Weighted clusters for the spin-1/2 XXZ model in a field on the columnar dimer cubic lattice, J = (0.8, 1, 0.4), Δ = 3, h = 5

Spins 1/2 sit on the infinite columnar dimer cubic lattice. Its 3D cell has two sites (A1, A2), and A2(−1,0,0) is A2 shifted by (−1,0,0) cells. Each cell's six bonds form three symmetry classes:
class 1, J₁ = 0.8: A1–A2 (making dimers)
class 2, J₂ = 1: A1–A2(−1,0,0) (making dimers)
class 3, J₃ = 0.4: A1–A1(0,1,0), A1–A1(0,0,1), A2–A2(0,1,0), A2–A2(0,0,1) (making sheets)
H = Σ J (SˣᵢSˣⱼ + SʸᵢSʸⱼ + Δ SᶻᵢSᶻⱼ) − h Σ Sᶻᵢ counts each bond once, with Δ = 3, h = 5 and ħ = 1. Bound the ground-state energy per site, e.

Bounds are rounded outwards (lower ones down, upper ones up), and a tiny safety margin can shift even round values. Gaps and percentages come from the printed numbers.

Let t₁, t₂, t₃ be the means of ⟨SˣSˣ + SʸSʸ⟩ over each class, z₁, z₂, z₃ those of ⟨SᶻSᶻ⟩ over each class and m that of ⟨Sᶻ⟩ over the sites. Then e = 0.4 t₁ + 0.5 t₂ + 0.8 t₃ + 1.2 z₁ + 1.5 z₂ + 2.4 z₃ − 5m. Let each bond take the field (25/17)|J| from each end. One bond splits by its total Sᶻ, with levels −1, −0.2, −49/85, 151/85 in class 1; −1.25, −0.25, −49/68, 151/68 in class 2; −0.5, −0.1, −49/170, 151/170 in class 3. Term by term, e ≥ −(1/2) × 1 − (1/2) × 1.25 − 2 × 0.5 = −2.1250.

Any state bounds e from above. These repeat a unit along the given cell vectors, perhaps with commuting or disjoint gates on top, so that interval arithmetic can evaluate them on the infinite lattice.
optimized unit | repeated by | e ≤
four unentangled spins | (1,0,0) (0,1,1) (0,1,−1) | −1.3441
four spins with 12 commuting gates exp(−iθSᶻSᶻ), one a bond, in local axes | (1,0,0) (0,1,1) (0,1,−1) | −1.4067
one 16-site cluster | (1,0,2) (1,0,−2) (0,2,0) | −1.3986
one 16-site cluster joined by four 4-site gates | (1,0,2) (1,0,−2) (0,2,0) | −1.4193

For Anderson's cluster bound, spread one cell's total couplings, 0.8 for t₁, 1 for t₂, 1.6 for t₃, 2.4 for z₁, 3 for z₂, 4.8 for z₃ and −10 for m, over the matching terms in a cluster, to make an operator W. Averaged over its symmetry copies, ⟨W⟩ = 2e in the ground state, so e ≥ λ/2 for its lowest eigenvalue λ. The weights can be tuned, and other terms added with weights that cancel over equivalent places, since neither changes that average. These are five of 33 clusters tried with tuned weights, each the best trade-off of bound and simplicity in its size range, except IV, picked as a weaker contrast:
I, A1 with its six neighbours: A1, A2(−1,0,0), A2, A1(0,1,0), A1(0,−1,0), A1(0,0,1), A1(0,0,−1)
II, A1 with its six neighbours and two further sites: A1, A2(−1,0,0), A2, A1(−1,0,0), A1(1,0,0), A1(0,1,0), A1(0,−1,0), A1(0,0,1), A1(0,0,−1)
III, a class-2 bond with its ten neighbours: A1, A2(−1,0,0), A2, A1(−1,0,0), A1(0,1,0), A1(0,−1,0), A1(0,0,1), A1(0,0,−1), A2(−1,1,0), A2(−1,−1,0), A2(−1,0,1), A2(−1,0,−1)
IV, a class-1 bond with its ten neighbours: A1, A2, A1(1,0,0), A2(−1,0,0), A1(0,1,0), A1(0,−1,0), A1(0,0,1), A1(0,0,−1), A2(0,1,0), A2(0,−1,0), A2(0,0,1), A2(0,0,−1)
V, a class-2 bond with its ten neighbours and two further sites: A1, A2(−1,0,0), A2, A1(−1,0,0), A1(1,0,0), A2(−2,0,0), A1(0,1,0), A1(0,−1,0), A1(0,0,1), A1(0,0,−1), A2(−1,1,0), A2(−1,−1,0), A2(−1,0,1), A2(−1,0,−1)

The table has certified lower bounds on e, with the number of free weights in brackets. The gap is from a row's best bound to the best trial state's energy, relative to that energy's magnitude, 1.4193.
cluster | sites | bonds by class | equal weights | tuned weights | added pair terms | added three-site terms | gap | seconds
I | 7 | 1+1+4 | −3.1312 | −1.5425 (3) | none free | none free | 8.7% | 0.5
II | 9 | 2+2+4 | −2.5899 | −1.5177 (9) | −1.5125 (15) | −1.5089 (31) | 6.3% | 1
III | 12 | 2+5+8 | −2.2729 | −1.4793 (4) | none free | −1.4781 (8) | 4.1% | 3
IV | 12 | 5+2+8 | −2.4322 | −1.4888 (4) | none free | −1.4867 (8) | 4.7% | 4
V | 14 | 2+7+8 | −2.3918 | −1.4760 (7) | −1.4741 (11) | not run | 3.9% | 8
On V, tuned weights close 94% of the gap from −2.3918 and added pair terms 0.20%.

Number the sites of III from 1 to 12. Each row's terms share its weight evenly.
for | terms | equal weight | mean in a ground state of that W | tuned weight
t₁ | 1–3, 2–4 | 0.8 | −0.183 | 0.8
t₂ | 1–2 | 0.2 | −0.012 | 0.939
t₂ | 5–9, 6–10, 7–11, 8–12 | 0.8 | −0.002 | 0.061
t₃ | 1–5, 1–6, 1–7, 1–8, 2–9, 2–10, 2–11, 2–12 | 1.6 | −0.093 | 1.6
z₁ | 1–3, 2–4 | 2.4 | −0.231 | 2.4
z₂ | 1–2 | 0.6 | 0.179 | 1.642
z₂ | 5–9, 6–10, 7–11, 8–12 | 2.4 | 0.240 | 1.358
z₃ | 1–5, 1–6, 1–7, 1–8, 2–9, 2–10, 2–11, 2–12 | 4.8 | −0.217 | 4.8
m | 1, 2 | −5/3 | −0.425 | −5.627
m | 3, 4 | −5/3 | 0.464 | −1.177
m | 5, 6, 7, 8, 9, 10, 11, 12 | −20/3 | 0.490 | −3.196
Equal weights let m be −0.425 on site 1 but 0.490 on the equivalent site 5. Tuning gives these two terms the weights −2.8 and −0.40, and both means become 0.260 in a mixture of the tuned W's lowest states. For total Sᶻ = 1, 2, 3, 4, 5, W's lowest levels are −2.9584, −2.9559, −2.9584, −2.9584, −2.9174, and no other sector goes below the least of them. With these rounded weights, interval Cholesky factorization proves W ≥ −2.9585, so e ≥ −1.4793.

The best lower bound is the table's entry for V with added pair terms, whose certificate isn't printed. So −1.4741 ≤ e ≤ −1.4193, which is 0.0752 to 0.1300 below the unentangled state's −1.3441. Diagonalizing 16 sites with periods (1,2,−1) (1,−1,1) (0,1,2) gives an uncertified −1.3672, which the upper bound rules out for the infinite lattice.
uncertified mean | optimum of cluster V | best trial state | difference × coefficient in e
t₁ | −0.1999 | −0.1616 | 0.0153
t₂ | −0.1564 | −0.1703 | −0.0070
t₃ | −0.1524 | −0.1333 | 0.0153
z₁ | 0.0140 | 0.0581 | 0.0529
z₂ | 0.0181 | 0.0553 | 0.0558
z₃ | 0.0244 | 0.0743 | 0.1198
m | 0.2593 | 0.2988 | −0.1975
The last column adds up to 0.0546, which differs from cluster V's gap of 0.0548 owing to rounding.

Retuning cluster III, without added terms, at other values of h gives these bounds, beside some of its uncertified means:
h | e ≥ | m
2 | −1.3202 | 0.005
3 | −1.3275 | 0.01
4 | −1.3471 | 0.04
6 | −1.7989 | 0.37
7 | −2.2251 | 0.50
9 | −3.2251 | 0.50
Used as a trial state at another h, the original ground state has energy e + (−m)(h − 5), which can't be below that row's bound. Since e ≤ −1.4193, h = 6 gives m ≤ (−1.7989 + 1.4193)/(−1) ≤ 0.380 and h = 4 gives m ≥ (−1.3471 + 1.4193)/1 ≥ 0.072.